Smearing bounds for a quantum plasma of three species

Point charges Z fill space on a rigid background of charge density −3/(4πr_s³), with Coulomb forces, in Hartree units. We bound the ground-state energy per particle, ε, at r_s = 0.06, 0.3, 1 and 4.

Species | Fixed share | Z | Mass | Statistics
A | 0.4 | 2 | 1 | Fermi, two flavours
B | 0.2 | 3 | 2 | Fermi, one flavour
C | 0.4 | 5 | 5 | Fermi, two flavours

Bounds are rounded outwards (lower ones down, upper ones up), and each species' trial energy is rounded up. Gaps come from the printed numbers.

Following Lieb and Narnhofer, smear each charge over a radius R, with a share Q(y) of it within yR. By Newton's theorem that lowers the repulsion, and with the self-energies Z²α/R added the electrostatic energy is positive. Here α = (1 + ∫₀¹Q²/y² dy)/2. The background costs ZβR²/(2r_s³) more, with β = ∫₀¹y² dQ. The best R = r_s∛(Zα/β) bounds the potential energy by −cZ^(5/3)/r_s, where c = (3/2)∛(α²β).

(a) The density ∝ (1 + 3y³)(1 − y²)/y² has Q = (12/11)y − (4/11)y³ + (9/11)y⁴ − (6/11)y⁶, so Q²/y² = 144/121 − (96/121)y² + (216/121)y³ + (16/121)y⁴ − (216/121)y⁵ + (81/121)y⁶ + (48/121)y⁷ − (108/121)y⁸ + (36/121)y¹⁰. Then 2α = 1 + 144/121 − 32/121 + 54/121 + 16/605 − 36/121 + 81/847 + 6/121 − 12/121 + 36/1331 = 101272/46585, and β = 4/11 − 12/55 + 6/11 − 9/22 = 31/110. So ∛(α/β) = 1.568 and c ≤ 1.0397.

(b) The density ∝ y³(1 + 4y)(1 − y⁶) has Q = (182/379)y⁶ + (624/379)y⁷ − (91/379)y¹² − (336/379)y¹³, so Q²/y² = (33124/143641)y¹⁰ + (227136/143641)y¹¹ + (389376/143641)y¹² − (33124/143641)y¹⁶ − (235872/143641)y¹⁷ − (419328/143641)y¹⁸ + (8281/143641)y²² + (61152/143641)y²³ + (112896/143641)y²⁴. Then 2α = 1 + 33124/1580051 + 18928/143641 + 29952/143641 − 33124/2441897 − 13104/143641 − 419328/2729179 + 8281/3303743 + 2548/143641 + 112896/3591025 = 338794288924/293454971975, and β = 273/758 + 1456/1137 − 78/379 − 1456/1895 = 7579/11370. So ∛(α/β) = 0.9532 and c ≤ 0.9085.

(c) The density ∝ (1 + 3y³)(1 − y⁴) has Q = (35/41)y³ + (105/82)y⁶ − (15/41)y⁷ − (63/82)y¹⁰, so Q²/y² = (1225/1681)y⁴ + (3675/1681)y⁷ − (1050/1681)y⁸ + (11025/6724)y¹⁰ − (3780/1681)y¹¹ + (225/1681)y¹² − (6615/3362)y¹⁴ + (945/1681)y¹⁵ + (3969/6724)y¹⁸. Then 2α = 1 + 245/1681 + 3675/13448 − 350/5043 + 11025/73964 − 315/1681 + 225/21853 − 441/3362 + 945/26896 + 3969/127756 = 275486897/219229296, and β = 21/41 + 315/328 − 35/123 − 105/164 = 539/984. So ∛(α/β) = 1.047 and c ≤ 0.9004.

The uniform ball has α = β = 3/5 and c = 9/10, the best of these. Here ⟨Z^(5/3)⟩ = 0.4 × 3.1748 + 0.2 × 6.2403 + 0.4 × 14.620 = 8.3660, which one radius for all would raise to ∛(⟨Z²⟩²⟨Z⟩) = ∛(13.4² × 3.4) = 8.4833. Ideal Fermi seas bound the kinetic energy by (0.4 × 0.26530 + 0.2 × 0.13265 + 0.4 × 0.053059)/r_s² = 0.15387/r_s². From above, fermions take the best of a Fermi sea, a polarized one and a polarized determinant of Gaussians on a bcc lattice. The species are either mixed but independent, or apart in neutral domains, and the table has each one's energy per particle.

r_s | 0.06 | 0.3 | 1 | 4
ε ≥, uniform balls of one radius | −84.6 | −23.75 | −7.482 | −1.900
ε ≥, (a) | −102.3 | −27.29 | −8.545 | −2.165
ε ≥, (b) | −84.0 | −23.63 | −7.447 | −1.891
ε ≥, (c) | −82.9 | −23.40 | −7.379 | −1.874
ε ≥, uniform balls with R ∝ ∛Z | −82.8 | −23.39 | −7.376 | −1.873
A mixed | 58.8 (sea) | −0.04 (sea) | −0.729 (crystal) | −0.310 (crystal)
B mixed | 3.2 (sea) | −5.77 (crystal) | −2.364 (crystal) | −0.687 (crystal)
C mixed | −105.0 (crystal) | −29.55 (crystal) | −9.824 (crystal) | −2.599 (crystal)
ε ≤, mixed | −17.8 | −12.99 | −4.694 | −1.301
A apart | 169.2 (sea) | 2.89 (sea) | −0.758 (sea) | −0.446 (crystal)
B apart | 57.1 (sea) | −7.44 (crystal) | −3.753 (crystal) | −1.167 (crystal)
C apart | −116.6 (crystal) | −34.53 (crystal) | −11.595 (crystal) | −3.086 (crystal)
ε ≤, apart | 32.5 | −14.14 | −5.691 | −1.646
best gap/(0.9⟨Z^(5/3)⟩/r_s) | 52% | 37% | 22% | 12%

With each species in its own neutral domain, the kinetic bound becomes 0.39298/r_s², so ε ≥ −16.4 at r_s = 0.06. That exceeds the upper bound, so there they don't separate in that way.